Four electrons in a box with two barriers, in one dimension

Four electrons (ħ = m = 1) move in the continuum between hard walls at x = ±6, in the potential v(x) = 4χ[−2.5, −1.5] + 4χ[1.5, 2.5], where χ is 1 on its interval and 0 elsewhere. They have the softened Coulomb repulsion w(r) = 2/√(r² + 0.0625). E is the lowest singlet, and E′ the lowest triplet.

Bounds, including those on w, one-electron levels and Onsager's cost, are rounded outwards (lower ones down, upper ones up). Gaps come from the printed numbers.

The lowest one-electron levels are:
orbital | free wavenumber | energy to first order in v | certified at least
1 | (1/12)π | 0.034 + 0.996 | 0.326
2 | (1/6)π | 0.137 + 0.985 | 0.330
3 | (1/4)π | 0.308 + 0.066 | 0.360
4 | (1/3)π | 0.548 + 0.942 | 1.286
5 | (5/12)π | 0.857 + 0.913 | 1.312
6 | (1/2)π | 1.234 + 0.242 | 1.426
7 | (7/12)π | 1.679 + 0.842 | 2.787
8 | (2/3)π | 2.193 + 0.804 | 2.900
Dropping w gives E ≥ 2 × 0.326 + 2 × 0.330 = 1.312, and w ≥ w(12) ≥ 0.166 for each of six pairs raises that to 2.308.

Onsager: w is positive definite, so the four electrons with countercharges 0.4, 0.4, 0.4 and 0.4 at −4.75, −1.5, 1.5 and 4.75 have energy ≥ 0, self-terms included. In place of their repulsion, v gains 0.4w(|x + 4.75|) + 0.4w(|x + 1.5|) + 0.4w(|x − 1.5|) + 0.4w(|x − 4.75|), at a cost of ½(4 + 0.4² + 0.4² + 0.4² + 0.4²)w(0) + 0.16w(3) + 0.32w(3.25) + 0.32w(6.25) + 0.16w(9.5) ≤ 18.999. The new levels give E ≥ 2 × 1.994 + 2 × 1.998 − 18.999 = −11.015, worse than dropping w.

A preliminary trial state gives E ≤ 5.76. Bazley's inequality w ≥ P[P(w + c)⁻¹P]⁻¹P − c holds for any projection P and shift c > 0. If P keeps the orbital products with energy under the cutoff 5.76 + 6c, all others stay at or above 5.76, and a finite matrix gives the bound. Projected singly, the pairs in the orbitals (1,1,2,2), even or odd under exchange, would trade means for harmonic means:
pair | number | ⟨w⟩ | 1/⟨1/(w + 0.3)⟩ − 0.3
(1,1) even | 1 | 1.555 | 0.595
(1,2) odd | 3 | 1.656 − 1.370 ≈ 0.286 | 0.272
(1,2) even | 1 | 1.656 + 1.370 ≈ 3.026 | 1.758
(2,2) even | 1 | 1.833 | 0.611
First order is about 1.312 + 1.555 + 3 × 0.286 + 3.026 + 1.833 ≈ 8.584. The cutoff 7.56 keeps 497 singlets and gives 5.685. The best trial state's main configurations in the first eight orbitals have these uncertified weights.
orbitals | energy | in that matrix's lowest state | in the best trial state
(1,2,2,3) | 0.326 + 2 × 0.330 + 0.360 = 1.346 | 0.3721 | 0.3611
(1,1,2,2) | 2 × 0.326 + 2 × 0.330 = 1.312 | 0.1708 | 0.1646
(2,2,3,3) | 2 × 0.330 + 2 × 0.360 = 1.380 | 0.1158 | 0.1112
(2,3,4,5) | 0.330 + 0.360 + 1.286 + 1.312 = 3.288 | 0.0708 | 0.0761
(1,2,3,8) | 0.326 + 0.330 + 0.360 + 2.900 = 3.916 | 0.0408 | 0.0437
(1,3,5,5) | 0.326 + 0.360 + 2 × 1.312 = 3.310 | 0.0272 | 0.0292
(1,3,4,4) | 0.326 + 0.360 + 2 × 1.286 = 3.258 | 0.0185 | 0.0200
all others | – | 0.1840 | 0.1941

Rayleigh–Ritz gives upper bounds, and gaps are relative to w's effect, 4.39.
c | cutoff | states | lower | upper | gap | time
0.3 | 7.56 | 497 | 5.685 | 5.703 | 0.41% | 0.15 s
1 | 11.76 | 1585 | 5.6916 | 5.7000 | 0.19% | 1.4 s
So 5.6916 ≤ E ≤ 5.7000. The trial state has ⟨Σw⟩ ≈ 3.60 and largest natural occupations 1.573, 1.062, 0.840, 0.234.

The same method encloses the other states.
state | bound without w | main orbitals and weight | lower | upper | minus E
lowest triplet | 1.342 | (1,1,2,3), 59% | 5.692 | 5.706 | [−0.0080, 0.0144]
lowest quintet | 2.302 | (1,2,3,4), 86% | 5.8231 | 5.8265 | [0.1231, 0.1349]

Other repulsions give:
w | E | E′ − E (≥ 0 by Lieb–Mattis)
0.2/√(r² + 0.0625) | [1.8741, 1.8817] | [0, 0.0099]
0.5/√(r² + 0.0625) | [2.606, 2.641] | [0, 0.036]
1/√(r² + 0.0625) | [3.734, 3.770] | [0, 0.042]
3/√(r² + 0.0625) | [7.4193, 7.4245] | [0, 0.0102]